Onsager's lower bound for U³¹⁺

The uranium ion U³¹⁺ has 61 electrons and a fixed nucleus, with H = Σᵢ(−½∇ᵢ² − 92/rᵢ) + W (continuum, nonrelativistic, atomic units), where W sums 1/rᵢⱼ over 1830 pairs. Bound its lowest energy E by replacing W with a one-electron potential.

Bounds are rounded outwards (lower ones down, upper ones up). Gaps and percentages come from the printed numbers.

The Hartree–Fock determinant [Kr] 4d¹⁰ 4f¹⁴ 5s ²S gives E ≤ −25240. Its repulsion, 7349, is a spherical Hartree energy of 7748 less X = 399 for exchange and self-interaction. Dropping W leaves hydrogenic shells with 2, 8, 18, 32 and 1 electrons, so E ≥ −92²(2/2 + 8/8 + 18/18 + 32/32 + 1/50) ≥ −34026.

Smear each electron into a unit cloud ∝ exp(−|x − xᵢ|²/s²). By Newton's theorem two clouds repel by at most 1/rᵢⱼ, and the 61 clouds minus any screening charge σ have positive Coulomb energy, a square that we drop. If σ is a sum of Gaussians with charges q and radii a,

W ≥ Σᵢu(rᵢ) − D,  u(r) = Σq erf(r/√(a² + s²))/r − 1/(√(2π)s),  D = ΣΣqq′/√(π(a² + a′²)).

The electrons are now independent, so E is at least the sum of the 61 lowest levels of −½∇² − 92/r + u, less D. One Gaussian, with q = 53.6, a = 0.17 and s = 0.046, makes u = 53.6 erf(r/√0.031016)/r − 1/(0.046√(2π)) and D = 53.6²/(0.17√(2π)) ≤ 6742.04. Sturm counts bound the levels from below, per electron: 1s² −3898.56, 2s² −740.50, 2p⁶ −735.75, 3s² −208.57, 3p⁶ −201.18, 3d¹⁰ −184.89, 4s² −88.77, 4p⁶ −84.40, 4d¹⁰ −75.04, 4f¹⁴ −59.31, 5s −53.52, so E ≥ −19483.94 − 6742.04 ≥ −26226.

Mean radii run from 0.016 to 0.68, so let each electron take, at each r, the allowed s that makes u largest. Each row refits the parameters (the first four rows start from the later ones), and its gap is measured from −25240.

Gaussians in σ | total charge | allowed widths | E ≥ | gap | gap/X | seconds
1 | 53.6 | 0.046 | −26226 | 986 | 2.47 | 1
4 | 60.64 | 0.038 | −25932 | 692 | 1.73 | 1
4 | 61 | 0.023, 0.068 | −25724 | 484 | 1.21 | 1
4 | 60.91 | 0.019, 0.041, 0.091 | −25672 | 432 | 1.08 | 1
1 | 50.9 | all | −26052 | 812 | 2.04 | 0.7
2 | 59.6 | all | −25655 | 415 | 1.04 | 1
3 | 60.7 | all | −25625 | 385 | 0.965 | 2
4 | 60.5 | all | −25623 | 383 | 0.960 | 3

Of the first row's gap, more Gaussians alone remove 30%, free widths alone 18%, and both 61%.

With the single width 0.038, (q, a) = (0.74, 0.036), (6.5, 0.054), (14.4, 0.11), (39, 0.29) gives D ≤ 7336.30 and, per electron, the lower bounds 1s² −3830.28, 2s² −702.88, 2p⁶ −690.57, 3s² −203.88, 3p⁶ −194.89, 3d¹⁰ −174.71, 4s² −79.72, 4p⁶ −75.26, 4d¹⁰ −66.08, 4f¹⁴ −53.10, 5s −45.66, so E ≥ −18594.80 − 7336.30 ≥ −25932.

The last row's (q, a) = (1.7, 0.016), (6.3, 0.046), (16.2, 0.12), (36.3, 0.3) gives D ≤ 7577.63 (the unrounded sum of self-energies near 72.1, 344, 872, 1752 and cross terms near 248, 257, 232, 896, 850, 2054). At a few radii, with one term for each Gaussian and the smeared electron's self-energy last, adding the terms as rounded:

r | best s | u(r) | screened charge 92 − ru
0.01 | 0.011 | 91 + 148 + 151 + 136 − 36 = 490 | 87.1
0.03 | 0.017 | 53 + 129 + 148 + 136 − 23 = 443 | 78.7
0.1 | 0.036 | 17.0 + 62.0 + 120.0 + 130.8 − 11.1 = 318.7 | 60.1
0.3 | 0.086 | 5.7 + 21.0 + 53.8 + 99.9 − 4.6 = 175.8 | 39.3
1 | 0.39 | 1.70 + 6.30 + 16.19 + 36.15 − 1.02 = 59.32 | 32.7

Its lowest levels, beside those of the bare nucleus:

subshell | electrons | −92²/2n² | level ≥ | running sum
1s | 2 | −4232 | −3757.38 | −7514.76
2s | 2 | −1058 | −685.59 | −8885.94
2p | 6 | −1058 | −666.44 | −12884.58
3s | 2 | −470 | −199.27 | −13283.12
3p | 6 | −470 | −189.56 | −14420.48
3d | 10 | −470 | −171.04 | −16130.88
4s | 2 | −265 | −74.80 | −16280.48
4p | 6 | −265 | −70.19 | −16701.62
4d | 10 | −265 | −61.47 | −17316.32
4f | 14 | −265 | −49.29 | −18006.38
5s | 1 | −169 | −38.04 | −18044.42

So E ≥ −18044.42 − 7577.63 ≥ −25623, and the gap of 383 is 1.5% of the upper bound's size and 5.2% of the repulsion. Deleting each Gaussian in turn, without refitting, costs 73, 432, 1140 and 1948.

Evaluating each step in the determinant splits the gap (uncertified):

source | first row | last row
smearing | 429 | 167
square: clouds about their mean | 271 | 211
square: that mean minus σ | 238 | 1
the rest: orbital relaxation, mesh and rounding | 48 | 4

The hole energy, u minus the potential of σ, stands in for exchange. Per electron:

orbital | ⟨r⟩ | s there | exchange | hole energy | ratio
1s | 0.016 | 0.013 | −32.4 | −49.1 | 1.5
2s | 0.069 | 0.028 | −13.5 | −23.4 | 1.7
2p | 0.058 | 0.025 | −13.5 | −26.0 | 1.9
3s | 0.17 | 0.053 | −6.97 | −12.7 | 1.8
3p | 0.16 | 0.051 | −6.84 | −13.3 | 1.9
3d | 0.14 | 0.046 | −6.70 | −14.0 | 2.1
4s | 0.36 | 0.10 | −3.73 | −6.78 | 1.8
4p | 0.36 | 0.10 | −3.57 | −6.87 | 1.9
4d | 0.35 | 0.099 | −3.32 | −6.90 | 2.1
4f | 0.34 | 0.096 | −2.96 | −6.87 | 2.3
5s | 0.68 | 0.23 | −1.10 | −3.12 | 2.8

Summed over the determinant's electrons, hole energies overshoot exchange by 33, 95, 123, 116 and 2.0 in shells n = 1, 2, 3, 4 and 5. The gap is 11 times the 5s orbital's binding energy, 36.3, far too coarse for ionization energies.